Grand potential of free fermions on the medial martini lattice with two types of bond at T = 1/2

The infinite medial martini lattice has sites A to F in each cell (r₁,r₂). With a bare letter meaning cell 0, the bonds of type 1 are the translates of A–B, A–C, A–E(1,−1), A–F(0,−1), B–E, C–F, D–E, D–F and E–F(−1,0); those of type 2 are the translates of B–C, B–D and C–D. Spinless fermions hop with the one-particle matrix h, whose elements are −3 on type 1 and −1 on type 2, with site energies −1 on A, E, F and 1 on B, C, D measured from the chemical potential. With Boltzmann's constant 1, bound W = −T ln 2 − Ω, where Ω is the grand potential per site.

Bounds are rounded outwards (lower ones down, upper ones up), and the gaps between them come from the printed numbers.

Over h's eigenvalues ε, Ω = ⟨ε⟩/2 − T⟨ln 2cosh(ε/2T)⟩. So W is the mean of g(x) = (1/2) ln cosh(√x) over the spectrum of x = h². As a sum of T ln(1 + x/ν²) over Matsubara frequencies ν, g has derivatives of alternating sign. The absolute entries of h map the site weights (4, 3, 3, 3, 4, 4) to (46, 33, 33, 33, 46, 46), at most 23/2 times as much, so x ≤ 529/4.

Summing the squares in a row of hᵏ gives the diagonal of h²ᵏ.
At A, E and F, h²: 4×3² + 1² = 37; h⁴: 37² + 2×15² + 6×9² + 6² + 2×3² = 2359; h⁶: 2×225² + 145² + 2×144² + 54² + 4×45² + 2×36² + 8×27² + 2×18² = 183835.
At B, C and D, h²: 2×3² + 3×1² = 21; h⁴: 21² + 4×9² + 2×8² + 6² + 2×3² = 947; h⁶: 2×144² + 54² + 2×48² + 4×45² + 8×27² + 2×18² + 13² = 63745.

For k = 0, 1, …, the moments mₖ = ⟨xᵏ⟩ begin 1, 29, 1653, 123790, 10573637, 966331719, 91876630822, 8971685651447. The means of (529/4 − x)xᵏ begin 413/4, 8729/4, 379277/4, 11595181/2, 1728127097/4, 143682956063/4.

A Gauss, Radau or Lobatto rule replaces the spectrum by a few weighted nodes with the same moments up to order K, fixing none, one or both ends of x's range as nodes. The others are the roots of a polynomial that is orthogonal under the weight which vanishes at those ends. The rule integrates a Hermite interpolant of g, whose remainder has one sign, so rules with a node at 0 give lower bounds and the others upper bounds.
K = 1: Lobatto gives (413/529) g(0) + (116/529) g(529/4), so W ≥ 1.184.
   Gauss gives g(29), so W ≤ 2.347.
K = 2: Radau gives (28/57) g(0) + (29/57) g(57), so W ≥ 1.744.
   Radau gives 0.92922 g(1247/59) + 0.070778 g(529/4) ≈ 1.8140 + 0.3824, so W ≤ 2.197.
K = 3: Lobatto gives 0.40095 g(0) + 0.56559 g(43.45) + 0.033460 g(529/4) ≈ 0 + 1.6681 + 0.1808, so W ≥ 1.848.
   Gauss, from the roots of 812x² − 75853x + 857501, gives 0.7639 g(13.16) + 0.2361 g(80.26) ≈ 1.121 + 0.976, so W ≤ 2.097.
K = 4: Radau, from the roots of x² − 118.9627x + 2512.251, gives 0.2847 g(0) + 0.56908 g(27.454) + 0.14618 g(91.509) ≈ 0 + 1.2937 + 0.6485, so W ≥ 1.942.
   Radau, from the roots of x² − 77.902x + 728.16, gives 0.69502 g(10.861) + 0.28957 g(67.041) + 0.01541 g(529/4) ≈ 0.9049 + 1.0851 + 0.0833, so W ≤ 2.074.

Gaps are relative to the last row's midpoint, W ≈ 2.01, and some odd K are skipped.
K | W ≥ | W ≤ | gap/W
5 | 1.959 | 2.042 | 4.1%
6 | 1.978 | 2.032 | 2.7%
7 | 1.985 | 2.021 | 1.8%
8 | 1.996 | 2.019 | 1.1%
10 | 2.0024 | 2.0124 | 0.50%
12 | 2.0051 | 2.0099 | 0.24%
14 | 2.0060 | 2.0083 | 0.11%
16 | 2.00717 | 2.00796 | 0.039%
18 | 2.00758 | 2.00788 | 0.015%
20 | 2.00774 | 2.00785 | 0.0055%
These rules and 20 exact moments took 0.4 s. The high-temperature series begins 29/4 − 551/8 + 12379/9 − 179751829/5040 ≈ −34351, with growing terms. Over a range of T, K = 8 gives:
T | W ≥ | W ≤
2 | 1.283241 | 1.283283
1 | 1.7187 | 1.7217
1/2 | 1.996 | 2.019
1/4 | 2.141 | 2.188
1/8 | 2.214 | 2.274

Now reverse the hopping's sign on the E–F(−1,0) bonds.
At A, E and F, h²: 4×3² + 1² = 37; h⁴: 37² + 6×9² + 6² + 4×3² = 1927; h⁶: 2×171² + 2×144² + 54² + 37² + 2×36² + 8×27² + 2×18² + 4×9² = 113635.
At B, C and D, h²: 2×3² + 3×1² = 21; h⁴: 21² + 4×9² + 2×8² + 6² + 2×3² = 947; h⁶: 2×144² + 54² + 2×48² + 8×27² + 2×18² + 13² + 4×9² = 55969.
The moments become 1, 29, 1437, 84802, 5368469, 351909459, …, first differing at m₂. With the same K for both models, it takes K = 6 to prove that this lowers Ω, by W ≥ 2.049 against the old bound, W ≤ 2.032.